Elementary eigenfunctions of NB¹¹⁺ at E = −2

An electron in ℝ³ has H = −½Δ − 7/r_A − 5/r_B in atomic units, with A and B fixed R apart. In ξ = (r_A+r_B)/R and η = (r_B−r_A)/R, some eigenfunctions are an exponential times a polynomial. At which distances does that happen for axial angular momentum 0 and energy −2? Which levels are these, and what bounds follow at other R?

Bounds are rounded outwards (lower ones down, upper ones up). Slacks come from the printed bounds.

Put p = R and ψ = f(ξ)g(η). Then 2r_Ar_B(H + 2) acts on fg as X + Y, where
X = −(ξ²−1)∂² − 2ξ∂ + p²(ξ²−1) − 12pξ and Y = −(1−η²)∂² + 2η∂ + p²(1−η²) − 2pη,
the last coefficients being R times the charges' sum 12 and difference 2. A solution needs Xf = αf and Yg = −αg. With s = ξ − 1, X acts as follows on the powers of s that multiply e^(−ps):
1 → −10p − 10ps,
s → −2 + (−6p − 2)s − 8ps²,
s² → −8s + (−2p − 6)s² − 6ps³,
s³ → −18s² + (2p − 12)s³ − 4ps⁴,
s⁴ → −32s³ + (6p − 20)s⁴ − 2ps⁵,
s⁵ → −50s⁴ + (10p − 30)s⁵.
So it keeps polynomials of degree 5. In w = −η − 1, −Y has the same form, and keeps those of degree 0:
1 → 0.

The constant forces α = 0. The leading minors of minus the 6×6 tridiagonal matrix are
10p,
60p²,
120p³ − 280p²,
−240p⁴ − 4480p³ − 3360p²,
1440p⁵ + 6720p⁴ − 33600p³ − 67200p²,
−14400p⁶ + 985600p⁴ − 2016000p².
The last vanishes, for p ≠ 0, exactly when 9p⁴ − 616p² + 1260 = 0. That has 2 positive roots. The zeros of f on ξ > 1 and of g on |η| < 1 then say which level it is, by Sturm's theorem, and it is named after its united-atom limit.

p ≈ 1.453, R₀ in [1.4527, 1.4528], α = 0: f ≈ (ξ+0.83)(ξ−1.17)(ξ−1.86)(ξ−3.08)(ξ−5.05)e^(−pξ) has 4 nodes and g ≈ e^(pη) has no node, so this is 5sσ.
p ≈ 8.145, R₀ in [8.1445, 8.1446], α = 0: f ≈ (ξ+0.97)(ξ+0.83)(ξ−1.03)(ξ−1.16)(ξ−1.45)e^(−pξ) has 3 nodes and g ≈ e^(pη) has no node, so this is 4sσ.

By the virial theorem the product RE falls along a level as R grows. So (−2)R₀/R is a lower bound at every R < R₀, and an upper bound at every R > R₀. Here it is beside enclosures from long Laguerre and Legendre series with proved tails, the slack being its distance from their nearer end:
level | R | bound | enclosure | slack/(−E)
5sσ | 1.4 | E ≥ −2.076 | [−2.015, −2.014] | 3.0%
5sσ | 1.5 | E ≤ −1.936 | [−1.988, −1.987] | 2.6%
4sσ | 8 | E ≥ −2.037 | [−2.007, −2.006] | 1.5%
4sσ | 8.5 | E ≤ −1.916 | [−1.985, −1.984] | 3.4%